Three qubits on a chain with YY coupling, and one mode with longitudinal coupling

With Pauli matrices X, Y, Z and an untruncated oscillator a, in units of a's quantum,
H = 1.5(Z₁ + Z₂ + Z₃) + 0.25(Y₁Y₂ + Y₂Y₃) + a†a + (Z₁ − Z₃)(a + a†).
Bound the ground energy E from below, by sums of squares and by constraints on the ground state's moments.

Bounds are rounded outwards (lower ones down, upper ones up). Gaps and percentages come from the printed numbers, unless stated otherwise.

H is real and commutes with Z₁Z₂Z₃ and the relabelling (3 → 1, 1 → 3, a → −a). A Ritz state with up to 25 quanta gives E ≤ −5.512901, which is S ≈ 0.992 below the uncoupled level at −4.521. Dropping the square A†A with A = Z₁ − Z₃ + a leaves −2 + 1.5(Z₁ + Z₂ + Z₃) + 0.25(Y₁Y₂ + Y₂Y₃) + 2Z₁Z₃, so E ≥ −5.5434, a gap of 0.031 S.

Any other squares A†A may be dropped too, if what remains acts on the qubits alone. Letting A combine a, a† and qubit operators of the same symmetry gives −5.5183, closing 82% of that gap. Further terms in A, the best pair first, with the runners-up in brackets:
Z₁Z₃a and Z₁Z₃a†: −5.51373, 97% closed (in their place, the pair with Z₂a would reach about −5.51373 and that with X₁Z₂X₃a −5.51555).

Allowing every A that is linear in the oscillator is the same as minimizing ⟨H⟩ over moments of degree 2 with all ⟨A†A⟩ ≥ 0, and gives −5.51373. An eigenstate also has ⟨[H, O]⟩ = 0, which that optimum violates. Of the most violated cases, these four gain most, with shares from unrounded bounds:
[H, X₁X₂a] = iY₁X₂ + X₁X₂Z₃ − X₁X₂a + 3i(X₁Y₂a + Y₁X₂a) − 0.5iX₁Z₂Y₃a + 2i(Y₁X₂a² + Y₁X₂a†a) has the mean −0.092. Imposed alone, it closes 36% of what is left.
[H, Y₁Y₂Z₃a] = Y₁Y₂ − iX₁Y₂Z₃ + 0.5iY₁X₃a − 3i(X₁Y₂Z₃a + Y₁X₂Z₃a) − Y₁Y₂Z₃a − 2i(X₁Y₂Z₃a² + X₁Y₂Z₃a†a) has the mean 0.092. Imposed alone, it closes 36% of what is left.
[H, X₁X₂Z₃a] = X₁X₂ + iY₁X₂Z₃ − X₁X₂Z₃a + 3i(X₁Y₂Z₃a + Y₁X₂Z₃a) + 2i(Y₁X₂Z₃a² + Y₁X₂Z₃a†a) has the mean 0.027. Imposed alone, it closes 17% of what is left.
[H, Y₁Y₂a] = −iX₁Y₂ + Y₁Y₂Z₃ − 3i(X₁Y₂a + Y₁X₂a) − Y₁Y₂a − 2i(X₁Y₂a² + X₁Y₂a†a) has the mean −0.027. Imposed alone, it closes 17% of what is left.
A ground state has ⟨O†[H, O]⟩ ≥ 0 as well, since O cannot lower its energy. One case limits the fourth moment:
O = a²: ⟨2(Z₁a†²a − Z₃a†²a) + 2a†²a²⟩ ≤ 0.

In the table O runs over the products whose commutator fits the degree, and ⟨Oᵢ†[H, Oⱼ]⟩ is a positive matrix. A row keeps the bound from a subset of its constraints if that came out higher.
constraints | moments | lower bound | gap/S | time
degree 2: squares | 59 | −5.51373 | 8.4e-4 | 20 ms
and [H, O] | 59 | −5.51303 | 1.3e-4 | 30 ms
and O†[H, O] | 59 | −5.51303* | 1.3e-4 | 0.2 s
degree 4: squares alone | 137 | −5.51373 | 8.4e-4 | 0.1 s
and O†[H, O] for O = a² | 137 | −5.51318 | 2.8e-4 | 0.1 s
and [H, O] | 137 | −5.512965 | 6.5e-5 | 0.1 s
and O†[H, O] | 137 | −5.512965* | 6.5e-5 | 2 s
*Proved, but the solver was too inaccurate to tell whether these constraints give more.
Squares of degree 4 alone gain nothing, as their quartic terms cannot cancel. The solver's residuals are bounded with the ground state's ‖aᵏψ‖ ≤ 2ᵏ, which follows from taking those powers for O. Maximizing ⟨H⟩ under the last row's constraints gives E ≤ −5.51224 with no trial state.

With ⟨H⟩ held below the Ritz bound, the sixth row encloses these moments of the equal mixture of ground states:
moment | first row's optimum (uncertified) | proved
⟨Z₁⟩ | −0.001 | [−0.0010, −0.0008]
⟨Z₂⟩ | −0.997 | [−0.9970, −0.9967]
⟨Y₁Y₂⟩ | −0.055 | [−0.053, −0.051]
⟨Z₁a⟩ | −1.993 | [−1.995, −1.993]
⟨a²⟩ | 3.987 | [3.986, 3.989]
⟨a†a⟩ | 3.986 | [3.984, 3.988]